Freezing one spin at a time: a lower bound for an acyclic C₁₃H₁₅ cation in the Hubbard model

The neutral parent is C₁₃H₁₅, with the SMILES [CH2]C(=C)C=CC([CH2])=CC(=C)C([CH2])=C. Its 13 carbons, numbered in that order, have one π orbital each, and the 12 bonds are 1–2–3, 4–5–6–7, 8–9–10, 11–12, 2–4, 6–8, 9–11 and 11–13. The Hamiltonian is H = −t Σ hᵢⱼ + U Σ nᵢ↑nᵢ↓, where hᵢⱼ = Σσ (c†ᵢσ cⱼσ + h.c.) hops along a bond. Here t = 1 and U = 2, so energies are in units of t.

We bound E₀, the lowest energy of this finite lattice model with 12 π electrons, from below using only 13×13 matrices.

Bounds are rounded outwards (lower ones down, upper ones up), unless marked “about”. Gaps and percentages come from the printed numbers.

The Hückel levels are ±2.156, ±1.908, ±1.580, ±0.948, ±0.562 and 0 (three times), so 12 free electrons leave an open shell, with two in the three orbitals at 0. Minimizing the one-body part and the interaction separately gives about −14.31. From above, the best determinant found, which breaks spin symmetry with |n↑ − n↓| up to 0.70, gives −9.459 and a matrix-product state of bond dimension 200 gives E₀ ≤ −10.038, a correlation energy of 0.579.

Every multiplet has a state with six electrons of each spin. Write H = H↑ + H↓, where H↑ has the up spins' one-body terms and half of the interaction. The down electrons don't move in H↑ (a Falicov–Kimball model), so its minimum is found by freezing them on six atoms, raising those by 1, and filling the lowest six levels. H↓ has the same minimum. There are 1,716 patterns, in 918 symmetry classes, and all were bounded in interval arithmetic in 0.08 s. These are the lowest eight and the highest two. A bond is cut if just one of its ends holds a frozen electron.

frozen on | equivalent patterns | bonds cut | moving electrons there | energy ≥
{1, 3, 4, 9, 12, 13} | 1 | 9 | 1.21 | −5.5788
{1, 3, 4, 6, 12, 13} | 1 | 9 | 1.22 | −5.5747
{5, 7, 8, 10, 12, 13} | 1 | 8 | 1.26 | −5.5500
{1, 3, 7, 8, 10, 11} | 1 | 9 | 1.27 | −5.5330
{1, 3, 6, 9, 12, 13} | 1 | 10 | 1.28 | −5.5298
{1, 3, 5, 7, 8, 10} | 1 | 8 | 1.29 | −5.5236
{1, 3, 4, 7, 8, 10} | 1 | 8 | 1.30 | −5.5173
{2, 7, 8, 10, 12, 13} | 1 | 9 | 1.33 | −5.4992
{2, 4, 5, 6, 8, 9} | 1 | 5 | not unique | −4.6588
{2, 4, 5, 6, 9, 11} | 1 | 8 | not unique | −4.4960

With {1, 3, 4, 9, 12, 13} frozen, the filled levels are −1.943, −1.498, −1.290, −0.578, −0.271 and 0, and the next is 1.000. Before rounding, the filled levels add up to the table's first energy, so E₀ ≥ 2×(−5.5788) = −11.1576. That closes 74% of the distance from −14.31 to the upper bound and leaves 193% of the correlation energy.

Nothing yet makes the frozen and the moving electrons share one density, as the two spins do at Sᶻ = 0 in any multiplet. Adding Σ wᵢ(nᵢ↑ − nᵢ↓) to H↑ and subtracting it from H↓ leaves H unchanged, and keeps the halves mirror images. A moving electron now pays wᵢ and a frozen one −wᵢ. The table gives mean densities per spin and atom for the pattern above, each rounded on its own, and tuned values of w, with w₁ = 0.

equivalent atoms | frozen | moving | trial state | w
1, 3 | 1 | 0.14 | 0.32 | 0
2 | 0 | 0.65 | 0.43 | 0.16
4 | 1 | 0.27 | 0.49 | 0.12
5 | 0 | 0.70 | 0.47 | 0.13
6 | 0 | 0.49 | 0.50 | 0.16
7 | 0 | 0.75 | 0.49 | 0.02
8 | 0 | 0.74 | 0.50 | 0.06
9 | 1 | 0.34 | 0.50 | 0.16
10 | 0 | 0.81 | 0.50 | 0.03
11 | 0 | 0.65 | 0.50 | 0.16
12, 13 | 1 | 0.15 | 0.50 | 0.01

lowest patterns now | bonds cut | filled levels' sum ≥ | Σw over the pattern | energy ≥
{2, 5, 7, 8, 9, 12} | 10 | −4.8200 | 0.54 | −5.3600
{2, 5, 7, 8, 12, 13} | 10 | −4.9696 | 0.39 | −5.3596
{2, 5, 7, 9, 12, 13} | 11 | −4.8690 | 0.49 | −5.3590
{5, 7, 8, 9, 12, 13} | 8 | −4.9647 | 0.39 | −5.3547
{2, 5, 8, 10, 11, 12} | 10 | −4.8046 | 0.55 | −5.3546
{2, 5, 8, 9, 12, 13} | 10 | −4.8216 | 0.53 | −5.3516

So E₀ ≥ 2×(−5.3600) = −10.7200, and the gap shrinks by 39%, to 118% of the correlation energy. For other U and electron numbers N the same steps give:

U | N | a lowest pattern at w = 0 | bonds cut | E₀ ≥ | with tuned w | E₀ ≤ (determinant)
−4 | 12 | {2, 5, 7, 8, 10, 11} | 12 | −31.852 | −31.645 | −29.533
0.5 | 12 | {1, 3, 4, 9, 12, 13} | 9 | −13.366 | −13.223 | −13.027
4 | 12 | {1, 3, 4, 9, 12, 13} | 9 | −9.243 | −8.626 | −6.366
8 | 12 | {1, 3, 4, 9, 12, 13} | 9 | −7.170 | −6.557 | −3.975
16 | 12 | {1, 3, 4, 9, 12, 13} | 9 | −5.529 | −5.130 | −2.871
2 | 10 | {1, 3, 7, 12, 13} | 5 | −12.312 | −11.256 | −10.294
2 | 14 | {2, 5, 6, 7, 8, 10, 11} | 9 | −9.158 | −8.720 | −7.459